Casimir inequalities for a spin-(1, 3/2, ½) Heisenberg strip with three sites and one hexagon per cell

Each cell n ∈ ℤ has spins aₙ, bₙ and cₙ of lengths 1, 3/2 and ½ (ħ = 1), and

H = Σₙ [aₙ·bₙ + aₙ·cₙ + cₙ·aₙ₊₂ + bₙ·bₙ₊₁].

Bound the ground-state energy per cell, e, in exact rationals by adding angular momenta.

Bounds and percentage ranges are rounded outwards (lower ends down, upper ends up). The gap and percentages come from the printed bounds.

Averaged over n, let x = ⟨aₙ·bₙ⟩, y = ⟨aₙ·cₙ + cₙ·aₙ₊₂⟩/2 and z = ⟨bₙ·bₙ₊₁⟩, so that e = x + 2y + z. A block here is two groups of spins, with one coupling inside each and one between them. The pairs in a group of total length A add up to [A(A + 1) − Σs(s + 1)]/2, and groups of lengths A ≥ B have a scalar product in [−B(A + 1), AB]. A block's lowest level, averaged over its images under the lattice's symmetries, is a linear inequality on the means, and a linear program combines these.

Single bonds give x ≥ −5/2, y ≥ −1 and z ≥ −15/4, so e ≥ −5/2 − 2 − 15/4 = −33/4 = −8.25.

Blocks of three spins:
- b₂·(b₁ + a₂) ≥ −3/2×(5/2 + 1), so x + z ≥ −21/4 (the last optimum had −25/4).
- c₁·(a₁ + a₃) ≥ −½×(2 + 1), so y ≥ −3/4 (was −1).
Then e = (x + z) + 2y ≥ −21/4 − 3/2 = −27/4 = −6.75. An optimal point is x = −9/4, y = −3/4, z = −3.

Blocks of four spins:
- a₃·(c₁ + b₃ + c₃) ≥ −1×(5/2 + 1), so x + 2y ≥ −7/2 (was −15/4).
- b₂·(b₁ + a₂ + b₃) ≥ −3/2×(4 + 1), so x + 2z ≥ −15/2 (was −33/4).
Then e = (1/2)(x + 2y) + (1/2)(x + 2z) + y ≥ −7/4 − 15/4 − 3/4 = −25/4 = −6.25. An optimal point is x = −2, y = −3/4, z = −11/4. Such blocks of five or six gain nothing in x, y and z alone.

All two-group blocks of up to six among nine consecutive spins (ordered a₁, b₁, c₁, a₂, …), with 18 unknowns, stay at −25/4.

From above, take products of blocks in which two groups at full length are coupled to their least total spin. The projection theorem gives the moments, and a bond between blocks has their product. Periods of 1, 2 and 3 cells were searched.
- Single spins, repeated every two cells: point a₁, b₂, c₂ up and b₁, c₁, a₂ down. Then x = −3/2, y = −1/2 and z = −9/4, so e ≤ −19/4 = −4.75.
- Pairs: nothing lower was found.
- Up to five spins: nothing lower was found.

Numerically, locally translation-invariant density matrices on 8 spins certify e ≥ −6.069 (3 s for the best cluster tried), and a matrix-product state of bond dimension 32 certifies e ≤ −5.772 (2 s). The gap between the rational bounds −25/4 and −19/4 is 1.50, about 26% of |e| ≈ 5.772. By the numerical bounds, the rational lower bound's own error is 12 to 32% of that gap.

The matrix-product state has x = −1.850, y = −0.674 and z = −2.574 (uncertified). Its excess over −25/4, which includes its own error, is the sum of each inequality's slack times its multiplier:

inequality | slack | multiplier | product
x + 2y ≥ −7/2 | 0.302 | 1/2 | 0.151
x + 2z ≥ −15/2 | 0.502 | 1/2 | 0.251
y ≥ −3/4 | 0.076 | 1 | 0.076

These products, from the rounded means, add up to 0.478.

With coupling J on the z bonds, e = x + 2y + Jz. Other blocks then matter too:
- b₂·(b₁ + b₃) ≥ −3/2×(3 + 1), so z ≥ −3.

J | optimal x, y, z | e ≥
0 to 2 | −2, −3/4, −11/4 | −7/2 − (11/4)J
2 to 4 | −3/2, −3/4, −3 | −3 − 3J